Extended Bose–Hubbard model on the triangular lattice at filling 1/2

Each site of the infinite triangular lattice holds any number of bosons, n = b†b. A site has 6 neighbours.
H = −Σ_⟨ij⟩ K_ij + 3 Σ_⟨ij⟩ n_i n_j + Σ u_i, with K_ij = b_i†b_j + h.c. and u = 15n(n − 1).
Bound e, the lowest energy per site at mean density ⟨n⟩ = 1/2.

Bounds and percentage ranges are rounded outwards (lower ends down, upper ends up). Gaps and other percentages come from the printed numbers.

Anderson's bound writes H as a sum of overlapping cluster Hamiltonians h, each at least its lowest level. Single bonds need no chemical potential here. Each h conserves N = Σ n, so small N can be diagonalized (levels at or near the minimum are rounded down, to certified floors). For the tail of large N, h is bounded by a sum of one-site floors, since ±K_ij ≤ n_i + n_j, and n_i n_j ≥ 0.
A bond has h = −K₁₂ + 3n₁n₂ + (1/6)(u₁ + u₂). On |1, 1⟩, |2, 0⟩ (symmetrized) it is [3, −2; −2, 5]. For N = 0…2 the lowest levels are 0, −1.0001, 1.764. For whole n the floor is 2.5n² − 3.5n ≥ 3n − 4 on each end, so h ≥ 3N − 8, which is at least 1 from N = 3 on. So e ≥ 3 × (−1.0001) ≥ −3.001.

For the star of bonds around a site, let h be 0.39u − 3.71n at the centre, plus the mean of 0.61u − 3.73n − 3K + 9n n_centre over its 6 neighbours. For N = 0…11 the lowest levels are 0, −4.1368, −4.1364, −4.038, −3.976, −4.006, −4.1373, −2.374, −0.068, 2.445, 5.071, 7.766. For whole n the floor is 5.85n² − 12.56n ≥ 2n − 8.71 on the centre and 1.525n² − (397/150)n ≥ 2n − 479/150 on each of 6 tips, so h ≥ 2N − 27.87, which is at least −3.87 from N = 12 on. The stars add up to H with u replaced by u − 7.44n, so e ≥ 3.72 − 4.1373 ≥ −0.418.

Trial states bound e from above. The best Gutzwiller product of one-site states that was found has probabilities P(0), P(1), … ≈ 0.510, 0.480, 0.010, <0.001, … with |⟨b⟩| = 0.59. From its unrounded amplitudes, on-site energy 0.303, neighbours' interaction 2.25 and hopping −2.115 give e ≤ 0.438. Products of clusters of 2 sites, holding 1/6 of the bonds, give 0.369. Those of 3 sites, holding 1/3 of the bonds, give 0.303. Those of 4 sites, holding 5/12 of the bonds, give 0.268.

In the table, a cluster's bonds first have equal weights within a class, each with its share of its ends. Then each u, n, K_ij and n_i n_j gets its own weight. The chemical potential is optimized for every entry. Sectors up to the listed N are certified one by one, on symmetric states, which hold the lowest level by Perron–Frobenius. A double star is a bond and every bond that touches it. A star's rim is the bonds among its tips. An asterisk means that the tail's floor is reached, so a higher N could do better. Gaps from the reweighted bounds to 0.268 are relative to T = 2.10, the size of the hopping energy in the cluster product.
clusters | sites | N ≤ | states in the largest sector | e ≥ (equal) | e ≥ (reweighted) | gap | seconds
bonds | 2 | 24 | 13 | −3.001 | −3.001 | 156% | 0.06
triangles | 3 | 5 | 5 | −0.908 | −0.908 | 56% | 0.03
two triangles on one bond | 4 | 6 | 30 | −0.968 | −0.859 | 54% | 0.09
stars | 7 | 15 | 498 | −0.424 | −0.417 | 33% | 0.8
stars with their rims | 7 | 15 | 4866 | −0.415 | −0.237 | 24% | 2
double stars | 10 | 17 | 74047 | −0.327* | −0.218* | 23% | 46

For the double stars, leaving the weights of n, of u or of the bonds unoptimized gives −0.235, −0.245 or −0.262. With all weights free, also making equivalent sites agree on every P(n) up to n = 4 gives −0.217. Thus −0.217 ≤ e ≤ 0.268, and the Gutzwiller bound is too high by 8.0% to 32% of T.

With the hopping scaled by s, using reweighted stars with their rims:
s | e ≥ | Gutzwiller e ≤ | its largest |⟨b⟩|
1/4 | 1.246 | 1.470 | 0.51
1/2 | 0.837 | 1.332 | 0.53
3/4 | 0.328 | 0.949 | 0.57
5/4 | −0.835 | −0.107 | 0.61
3/2 | −1.458 | −0.681 | 0.63
2 | −2.759 | −1.900 | 0.65
As e is concave in s, the true hopping energy at s = 1 is at least (−2.759 − 0.268)/1 = −3.027 and at most (0.268 − 1.246)/0.75 = −1.304.